A bulk exciton with Rashba coupling in both bands

In effective atomic units, H = ½p² + 0.75(σ_xp_y − σ_yp_x) + 0.2(τ_xp_y − τ_yp_x) − 1/r describes the relative motion at zero total momentum, with Pauli matrices σ and τ for the two carriers and no exchange. Enclose E, the lowest level with J_z = L_z + (σ_z + τ_z)/2 = 0, even parity under x → −x combined with σ_xτ_x and odd parity in z, in the 3D continuum.

Bounds are rounded outwards (lower ones down, upper ones up), and each ε up to which W ≥ 0 is proved is rounded down. Gaps and percentages come from the printed numbers.

The mirror parity makes the two helicities equal, so the couplings add. Without the attraction, H₀ has in this sector the lowest band ½p² − √((0.95p_y)² + (0.95p_x)²). Its minimum is at |p| = 0.95, where the energy is E₀ = −0.95²/2 = −0.45125. Below, a label (m, spin) stands for its normalized projection on the mirror sector.

Absorbing the coupling into a matrix gauge field costs at most (0.9025 + 0.9025)/2, so the diamagnetic inequality in z > 0 gives E ≥ −0.125 − 0.9025 = −1.0275. Giving 0.17p² to the attraction puts its lowest level in this sector, n = 2, at −0.125/0.34. Then the band of H₀ − 0.17p² starts at −0.95²/1.32 = −361/528. Together, E ≥ −1.0514. From above, the trial function r e^(−λr) with nℓ, m, spin = 2p, 0, ↑↓ has ⟨H⟩ = 0.5λ² − 0.5λ, and λ = 0.5 gives E ≤ −0.125.

To prove E ≥ ε, show that H − ε has no negative eigenvalue. For a share t of the kinetic energy, write H − ε = [t(p² + λ²)/2 − 1/r] + W. The bracket is diagonal in the Sturmians, which are Coulomb functions with the common exponent λ and ⟨1/r⟩ = 1. Its entries are tλn − 1, with n = radial nodes + ℓ + 1, so only the first few are negative. If W ≥ 0, then W ≥ WP(PWP)⁻¹PW for any projector P (Aronszajn), and with P on a few Sturmians that leaves a finite matrix. For one function φ, with w = ⟨s, Wφ⟩ on each Sturmian s, the determinant changes sign, so that one negative eigenvalue is lifted, if ⟨φ, Wφ⟩ + Σw²/(tλn − 1) < 0. Sturmians left out of a table have w = 0.

Take t = 0.3, λ = 1.3 and ε = −0.9. Then the band of H₀ − 0.15p² starts at −0.95²/1.4 = −361/560. That is at least ε + tλ²/2 = −0.6465, so W ≥ 0. For the single Sturmian φ with nℓ, m, spin = 2p, 0, ↑↓,
  Wφ = [1.82/r + 0.055 + 0.75(σ_xp_y − σ_yp_x) + 0.2(τ_xp_y − τ_yp_x)]φ.
The table has each operator's element between s and φ at λ = 1. By scaling, w is their sum with the weights 0.055/1.3 ≈ 0.042308, 0.75 and 0.2, plus 1.82 for s = φ.
s (nℓ, m, spin) | overlap | σ_xp_y − σ_yp_x | τ_xp_y − τ_yp_x | w | tλn − 1 | w²/(tλn − 1)
2p, 0, ↑↓ | 2 | 0 | 0 | 1.905 | −0.22 | −16.50
3p, 0, ↑↓ | −1 | 0 | 0 | −0.04231 | 0.17 | 0.011
3d, 1, ↓↓ | 0 | −√2 | −√2 | −1.344 | 0.17 | 10.63
The last column and ⟨φ, Wφ⟩ = 1.905 add up to −4.0 < 0. That lifts the bracket's only negative entry, so E ≥ −0.9.

Now P takes all Sturmians with n ≤ N. The upper bound is Rayleigh–Ritz's in the same shells, with its own λ, and both are checked in interval arithmetic.
N | functions | λ | t | lower | upper | gap/binding | seconds, given λ
2 | 1 | 1.4 | 0.27 | −0.91 | −0.12 | 4.1 | 0.008
3 | 3 | 1.3 | 0.24 | −0.80 | −0.47 | 1.7 | 0.008
4 | 6 | 1.2 | 0.22 | −0.737 | −0.559 | 0.92 | 0.008
6 | 15 | 1.2 | 0.17 | −0.671 | −0.626 | 0.23 | 0.008
8 | 28 | 1.2 | 0.157 | −0.6491 | −0.6407 | 0.044 | 0.01
11 | 55 | 1.2 | 0.154 | −0.64435 | −0.64384 | 0.0026 | 0.02
15 | 105 | 1.2 | 0.153 | −0.6440800 | −0.6440706 | 4.9e-5 | 0.03
21 | 210 | 1.2 | 0.15 | −0.644075421 | −0.644075403 | 9.3e-8 | 0.04
λ and t are only roughly tuned in each row, so a row can do worse than an earlier bound. The binding energy obeys 0.192825403 ≤ E₀ − E ≤ 0.192825421, and relative gaps use its lower end. The earlier lower bounds fall short of the best upper one by 199% (diamagnetic inequality), 211% (shared kinetic energy) and 133% (one-function projection).

Perturbation theory from −1/8 adds −0.9025 (ℓ = 2) at second order. Its total, −1.028, is below the best lower bound by 199% of the binding energy.

Keeping only the lowest angular momenta, at N = 15 and the same λ, with t searched afresh:
max ℓ | its weight in ψ at N = 21 (uncertified) | lower | upper
1 | 0.2430 | −0.90 | −0.12
2 | 0.3166 | −0.79 | −0.48
3 | 0.2031 | −0.734 | −0.569
4 | 0.1288 | −0.694 | −0.614
5 | 0.0592 | −0.668 | −0.630

At N = 15 and λ = 1.2, a small t leaves more Sturmians with tλn < 1, and a large t makes W ≥ 0 fail sooner:
t | 1/(tλ) | W ≥ 0 is proved up to ε = | lower
0.02 | 41.7 | −0.4749 | none found
0.04 | 20.8 | −0.4989 | none found
0.08 | 10.4 | −0.5481 | −0.644118
0.153 | 5.45 | −0.6430 | −0.6440800
0.3 | 2.78 | −0.8607 | −0.861

The best Ritz function's moments (uncertified), with the first trial's in brackets, are ⟨1/r⟩ ≈ 0.351 (0.250), ⟨r⟩ ≈ 3.56 (5.00), ⟨σ_xp_y − σ_yp_x⟩ ≈ −0.987 (0), ⟨τ_xp_y − τ_yp_x⟩ ≈ −0.987 (0) and ⟨σ·τ⟩ ≈ 1.00 (1.00).

Other levels, bounded the same way:
sector | level | lower | upper | level − E ≥ | ≤
J_z = 0, even mirror parity, even in z | 1 | −1.16170 | −1.16166 | −0.51763 | −0.51758
J_z = 0, odd mirror parity, even in z | 1 | −0.75389 | −0.75388 | −0.10982 | −0.10980
J_z = 1, even in z | 1 | −1.04211 | −1.04209 | −0.39804 | −0.39801

Varying a factor on the coupling:
factor | E₀ | binding at least | at most
0.3 | −0.04061 | 0.14829 | 0.14830
0.7 | −0.2211 | 0.17938 | 0.17939
1 | −0.45125 | 0.19282 | 0.19283
1.4 | −0.8845 | 0.20330 | 0.20331